Hydrogen in a lens-shaped cavity and an electric field

Hard paraboloids keep an electron to r + z < 6 and r − z < 6, with H = −½∇² − 1/r + 0.05z, in atomic units. Enclose E, the lowest level with L_z = 0, in the 3D continuum.

Bounds are rounded outwards (lower ones down, upper ones up), as are the least and greatest ratios before they are added. Gaps come from the printed numbers.

The cavity runs from z = −3 to 3, so the free atom gives E ≥ −0.5 − 0.15.

With ξ = r + z, η = r − z and ψ = f(ξ)g(η), r(H − ε)ψ/ψ = α(ξ) + β(η) − 1, where
  αf = −ξf″ − f′ + (0.0125ξ² − ½εξ)f,
  βg = −ηg″ − g′ + (−0.0125η² − ½εη)g.
For positive f and g that vanish at the wall, min α + min β ≥ 1 proves E ≥ ε, and max α + max β ≤ 1 proves E ≤ ε, since (H − ε)ψ/ψ then has one sign (Barta). Put ξ = 6t in f and η = 6t in g, with derivatives in t from now on. When a quotient's numerator and denominator are expanded in t^j(1 − t)^(n − j), it is a weighted mean of the ratios of their coefficients.

At ε = −0.6:
  6αf = −t f″ − f′ + (10.8t + 2.7t²)f, and a finite α needs f″(1) = −f′(1),
  f = (1 − t)(11 − 24t + 25t² − 13t³ + 3t⁴) = 11 − 35t + 49t² − 38t³ + 16t⁴ − 3t⁵,
  α = (35 − 42.2t − 48.5t² + 130.2t³ − 72.9t⁴ − 2.7t⁵ + 8.1t⁶)/[6(11 − 24t + 25t² − 13t³ + 3t⁴)],
  with ratios 35/66 ≈ 0.5303, 167.8/252 ≈ 0.6659, 265.5/420 ≈ 0.6321, 214.2/402 ≈ 0.5328, 129.7/234 ≈ 0.5543, 47.1/78 ≈ 0.6038, 7/12 ≈ 0.5833.
  3βg = −0.5t g″ − 0.5g′ + (5.4t − 1.35t²)g, and a finite β needs g″(1) = −g′(1),
  g = (1 − t)(8 − 16t + 17t² − 9t³ + 2t⁴) = 8 − 24t + 33t² − 26t³ + 11t⁴ − 2t⁵,
  β = (12 − 10.8t − 34.2t² + 88.4t³ − 71.55t⁴ + 22.95t⁵ − 2.7t⁶)/[3(8 − 16t + 17t² − 9t³ + 2t⁴)],
  with ratios 12/24 ≈ 0.5000, 61.2/96 ≈ 0.6375, 91.8/171 ≈ 0.5368, 83.6/177 ≈ 0.4723, 60.45/111 ≈ 0.5446, 26.25/39 ≈ 0.6731, 4.1/6 ≈ 0.6833.
Since 0.530 + 0.472 > 1, E ≥ −0.6.

At ε = −0.3:
  6αf = −t f″ − f′ + (5.4t + 2.7t²)f,
  f = (1 − t)(7 − 10t + 6t² − t³) = 7 − 17t + 16t² − 7t³ + t⁴,
  α = (17 − 9.2t − 19.1t² + 5.4t³ + 10.8t⁴ − 2.7t⁵)/[6(7 − 10t + 6t² − t³)],
  with ratios 17/42 ≈ 0.4048, 75.8/150 ≈ 0.5053, 114.1/216 ≈ 0.5282, 62.9/162 ≈ 0.3883, 12.5/66 ≈ 0.1894, 2.2/12 ≈ 0.1833.
  6βg = −t g″ − g′ + (5.4t − 2.7t²)g,
  g = (1 − t)(5 − 6t + 4t² − t³) = 5 − 11t + 10t² − 5t³ + t⁴,
  β = (11 − 2t − 29.9t² + 37.8t³ − 16.2t⁴ + 2.7t⁵)/[6(5 − 6t + 4t² − t³)],
  with ratios 11/30 ≈ 0.3667, 53/114 ≈ 0.4649, 72.1/180 ≈ 0.4006, 46.1/150 ≈ 0.3073, 16.7/66 ≈ 0.2530, 3.4/12 ≈ 0.2833.
Since 0.529 + 0.465 < 1, E ≤ −0.3.

Polynomials fitted to flatten α and β do better, and are checked exactly. Numerical solutions guide the fits and each ε. The ranges are taken at ε ≈ E, and gaps are relative to the free level's binding 1/2. Degrees 2, 3 and 4 gave no enclosure.
degree | range of α | range of β | lower | upper | relative gap | seconds
6 | 0.0039 | 0.0052 | −0.483 | −0.471 | 0.024 | 0.2
8 | 2.1e-5 | 9.6e-5 | −0.47522 | −0.47508 | 2.8e-4 | 0.1
11 | 1.7e-8 | 1.2e-7 | −0.47514703 | −0.47514687 | 3.2e-7 | 0.2
α and β approach the separation constants 0.5197 and 0.4803 (uncertified).

Varying the coefficient of z:
coefficient of z | lower | upper
−0.05 | −0.47515 | −0.47514
0 | −0.47319 | −0.47318
0.05 | −0.47515 | −0.47514
0.1 | −0.48105 | −0.48104
E is concave in that coefficient, so at 0.05 the chords give −0.119 ≤ ⟨z⟩ ≤ −0.039.